Blume–Capel model on the breathing square lattice, with J₁, J₂, J₃ and D

The infinite breathing square lattice has sites (0,0), (3,0), (0,3), (3,3), repeated with periods (7,0) and (0,7), with metric R² = x² + y². Each site has a spin S = 0 or ±1, and H = Σ J SᵢSⱼ + Σ D Sᵢ², counting each pair once, with couplings labelled by symmetry class.

class | R² | example | pairs per site
1 | 9 | (0,0) to (3,0) | 1
2 | 16 | (−4,0) to (0,0) | 1
3 | 18 | (0,0) to (3,3) | 1/2

Bound the ground-state energy per site, E₀, for (J₁, J₂, J₃, D) = (8, −9, 9, 10), (4, 1, 3, 3) and (−4, 1, 1, 1).

With spatial averages Q = ⟨S²⟩ and C = ⟨SᵢSⱼ⟩, the energy per site is E = J₁C₁ + J₂C₂ + (1/2)J₃C₃ + DQ. An inequality that holds in every state of a small cluster can be averaged over all the cluster's symmetry images. That makes it a linear constraint on these moments in any configuration, periodic or not. Below, a, b, c, … are the values on a cluster's sites, in order, and brackets give the classes of their pairs. Each step adds a constraint that the last optimum violates, and minimizes E again. The steps were picked from a wider search, with the final certificate known.

For (8, −9, 9, 10), E = 10Q + 8C₁ − 9C₂ + (9/2)C₃. Term by term, E ≥ −43/2 at the moments (Q, C₁, C₂, C₃) = (0, −1, 1, −1).
On the pair a (−4,0), b (0,0) [in class 2], the integer N = b−a has ⟨N⟩ = 0 and ⟨N²⟩ = 2Q − 2C₂, so N(N−1) ≥ 0 gives L₁ = Q − C₂ ≥ 0. It was −1 at the last optimum; now linear programming gives E ≥ −25/2 at (0, −1, 0, −1).
On (0,0), (3,0) [in class 1], a² + b² + 2ab ≥ 0 in all 3² states, so L₂ = Q + C₁ ≥ 0. It was −1; now E ≥ −23/2 at (1, −1, 1, −1).
On the right triangle a (0,0), b (3,0), c (0,3) [ab, ac in class 1; bc in 3], ab + ac + bc ≥ −1 in all 3³ states, so L₃ = 1 + 2C₁ + C₃ ≥ 0. It was −2; now E ≥ −9/2 at (0, 0, 0, −1).
On the sites of L₃, b² + c² + ab + ac + 2bc ≥ 0 in all 3³ states, so L₄ = Q + C₁ + C₃ ≥ 0. It was −1; now E ≥ −7/2 at (1/2, −1/2, 1/2, 0).
The certificate is E + 7/2 = 9L₁ + (7/2)L₃ + L₄, in which no term is negative. From above, a search of periodic cells suggests S = −1 where y ≡ 0 mod 2; otherwise S = +1 (8-site cell). Per cell SᵢSⱼ sums to 0 over 8, 8 over 8 and −4 over 4 pairs, and the moments are (1, 0, 1, −1), so E₀ = −7/2.
Relative to the ordering energy (a uniformly random configuration’s energy minus this one’s), 20/3 + 7/2 = 61/6, the gap went 177%, 89%, 79%, 9.8%, 0, and dropping one constraint reopens it to 54% (L₁), 34% (L₃) or 9.8% (L₄). The simpler choice of S = +1 everywhere has moments (1, 1, 1, 1), so the certificate's nonzero terms are L₃ = 4 and L₄ = 3, and it lies (7/2)·4 + 3 = 17 above the lower bound.

For (4, 1, 3, 3), E = 3Q + 4C₁ + C₂ + (3/2)C₃. With L₁ to L₄, E ≥ −3/2 at (1/2, −1/2, −1, 0).
On the sites of L₃, 2a² + b² + c² + 3ab + 3ac + 2bc ≥ 0 in all 3³ states, so L₅ = 2Q + 3C₁ + C₃ ≥ 0. It was −1/2; now E ≥ −1 at (0, 0, −1, 0).
On the sites of L₁, a² + b² + 2ab ≥ 0 in all 3² states, so L₆ = Q + C₂ ≥ 0. It was −1; now E ≥ −1/2 at (2/3, −1/3, −2/3, −1/3).
The certificate is E + 1/2 = (1/2)L₃ + L₅ + L₆. Take S = −1 where x + y ≡ 3 mod 7; otherwise S = +1 (4-site cell). Per cell SᵢSⱼ sums to −4 over 4, −4 over 4 and 2 over 2 pairs, and the moments are (1, −1, −1, 1), so E₀ = −1/2.
Relative to the ordering energy, 2 + 1/2 = 5/2, the gap went 40%, 20%, 0, and dropping one constraint reopens it to 10% (L₃), 20% (L₅) or 20% (L₆).

For (−4, 1, 1, 1), E = Q − 4C₁ + C₂ + (1/2)C₃. With L₁ to L₆, E ≥ −9/2 at (0, 1, 0, −1).
On the sites of L₂, (a−b)(a−b−1) ≥ 0 gives L₇ = Q − C₁ ≥ 0. It was −1, but (1, 1, −1, −1) still reaches −9/2.
On the sites of L₃, (2a−b−c)(2a−b−c−1) ≥ 0 gives L₈ = 3Q − 4C₁ + C₃ ≥ 0. It was −2; now E ≥ −7/2 at (1, 1, −1, 1).
The certificate is E + 7/2 = (1/2)L₈ + (1/2)(1 − Q) + 2(1 − C₁) + (1 + C₂). Take S = −1 where x + y ≡ 0, 3, 6 mod 14; otherwise S = +1 (8-site cell). Per cell SᵢSⱼ sums to 8 over 8, −8 over 8 and 4 over 4 pairs, which matches the optimum, so E₀ = −7/2.
Relative to the ordering energy, 2/3 + 7/2 = 25/6, the gap went 24%, 24%, 0, and dropping one constraint reopens it to 24% (L₈). For general couplings the multipliers are J₃/2 on L₈, (3J₃ − 2D)/2 on (1 − Q), −J₁ − 2J₃ on (1 − C₁) and J₂ on (1 + C₂). Varying D alone, the proof holds for D ≤ 3/2.

The searches whose results were kept took 0.02 s, with candidate clusters and inequalities already listed.